The magnetization curve of the spin-(2, ½, ½) Heisenberg bond-alternating diamond chain

Each cell n ∈ ℤ has spins aₙ, bₙ and cₙ of lengths 2, ½ and ½ (ħ = 1), and

H = H₀ − h Sᶻ_total, with H₀ = Σₙ [aₙ·bₙ + aₙ·cₙ + 2 (bₙ·aₙ₊₁ + cₙ·aₙ₊₁) + 0.25 bₙ·cₙ].

Bound M, the ground state's Sᶻ per cell, for h ≥ 0.

Bounds on energies, M and h are rounded outwards (lower ones down, upper ones up). Widths come from the printed bounds.

Let e(h) be the ground-state energy per cell. At h = 3.75, the translates of

K = a₂·b₂ + a₂·c₂ + 2 b₁·a₂ + 2 c₁·a₂ + 0.125 b₁·c₁ + 0.125 b₂·c₂ − 3.75 aᶻ₂ − 2.5 bᶻ₁ − 1.25 bᶻ₂ − 2.5 cᶻ₁ − 1.25 cᶻ₂

add up to H. The lowest sectors of K begin at −11.392 for total Sᶻ = 0 (16 states), −11.378 for 1 (15), −10.731 for 2 (11) and −8.841 for 3 (5). So e(3.75) ≥ −11.392.

Below, L ≤ e comes in the same way from clusters of up to eight spins, with the best added operator that cancels between translates. These are separate certificates, which are not printed, and L(3.75) = −11.231 improves on the bound from K. A matrix-product state with ⟨H₀⟩ ≤ ε and magnetization m (both rounded safely) gives e ≤ U = ε − hm, rounded up. Reversing all spins shows that M ≥ 0 for h > 0. A ground state at h is a trial state at h′, so (h′ − h)M ≤ U(h) − L(h′), and the best h′ on each side gives the last column. A cluster certificate proves M = 3 for h > 9.001.

h | ε | m | U | L | proved M
0 | −7.4544 | 1 | −7.4544 | −7.56 | within ±1.01
0.75 | −7.4544 | 1 | −8.2044 | −8.245 | 0.85 to 1.01
1.5 | −7.4544 | 1 | −8.9544 | −8.984 | 0.945 to 1.012
2.25 | −7.4544 | 1 | −9.7044 | −9.731 | 0.972 to 1.018
3 | −7.4544 | 1 | −10.4544 | −10.481 | 0.981 to 1.036
3.75 | −7.4544 | 1 | −11.2044 | −11.231 | 0.98 to 1.12
4.5 | −6.7336 | 1.1654 | −11.9779 | −12.04 | 0.99 to 1.42
5.25 | −5.3606 | 1.4476 | −12.9605 | −13.038 | 1.22 to 1.70
6 | −3.8207 | 1.7213 | −14.1485 | −14.233 | 1.48 to 1.98
6.75 | −2.0463 | 2 | −15.5463 | −15.627 | 1.75 to 2.22
7.5 | −0.2873 | 2.2448 | −17.1233 | −17.207 | 1.99 to 2.47
8.25 | 1.9377 | 2.5273 | −18.9125 | −18.971 | 2.27 to 2.71
9 | 6.06249 | 2.99999 | −20.93742 | −20.93751 | 2.62 to 3
9.75 | 6.0625 | 3 | −23.1875 | −23.1875 | 3

The trial energy −7.4544 − h exceeds L(0) by at most 0.106 and L(3.75) by at most 0.0266, so 1 − 0.106/h ≤ M ≤ 1 + 0.0266/(3.75 − h) in between. For 0.9375 ≤ h ≤ 2.8125, this keeps M within 0.88 to 1.03, where 1 is 1/3 of saturation. The trial state at h = 0 has, averaged over n, ⟨aᶻₙ⟩ = 1.723, ⟨bᶻₙ⟩ = −0.361, ⟨cᶻₙ⟩ = −0.361, ⟨aₙ·bₙ⟩ = −1.016, ⟨aₙ·cₙ⟩ = −1.016, ⟨bₙ·aₙ₊₁⟩ = −1.371, ⟨cₙ·aₙ₊₁⟩ = −1.371 and ⟨bₙ·cₙ⟩ = 0.250.

At h = 2.25, the rows 0.75 and 3.75 give (−8.245 + 9.7044)/1.5 ≤ M ≤ (−9.7044 + 11.231)/1.5. That interval depends on the cluster (a run of sites in the order a₁, b₁, c₁, a₂, …) as follows.

best of up to three clusters of each length, by the sum of both L | L(0.75) | L(3.75) | M(2.25) | width, as a part of saturation | time
a₁…a₂ | −8.364 | −11.85 | 0.89 to 1.44 | 18% | 0.3 s
a₁…b₂ | −8.351 | −11.621 | 0.90 to 1.28 | 13% | 0.4 s
a₁…c₂ | −8.333 | −11.333 | 0.91 to 1.09 | 6.0% | 0.8 s
b₁…b₃ | −8.259 | −11.263 | 0.963 to 1.040 | 2.6% | 3 s
first table (up to 8 spins) | −8.245 | −11.231 | 0.972 to 1.018 | 1.5% | 15 s

The rounded table can't prove an exactly flat plateau, but it limits how wide one can be. A state of magnetization M has ⟨H₀⟩ ≥ L + hM for every row of the first table. To be a ground state it must lie at or below every trial energy, which is possible only between the fields listed here for chosen values of M.

M | ⟨H₀⟩ ≥ | lowest h | highest h
0 | −7.56 | 0 | (−7.4544 + 7.56)/1 ≤ 0.11
1 | −7.481 | 0 | (−6.7336 + 7.481)/(1.1654 − 1) ≤ 4.52
2 | −2.127 | (−2.127 + 3.8207)/(2 − 1.7213) ≥ 6.07 | (−0.2873 + 2.127)/(2.2448 − 2) ≤ 7.52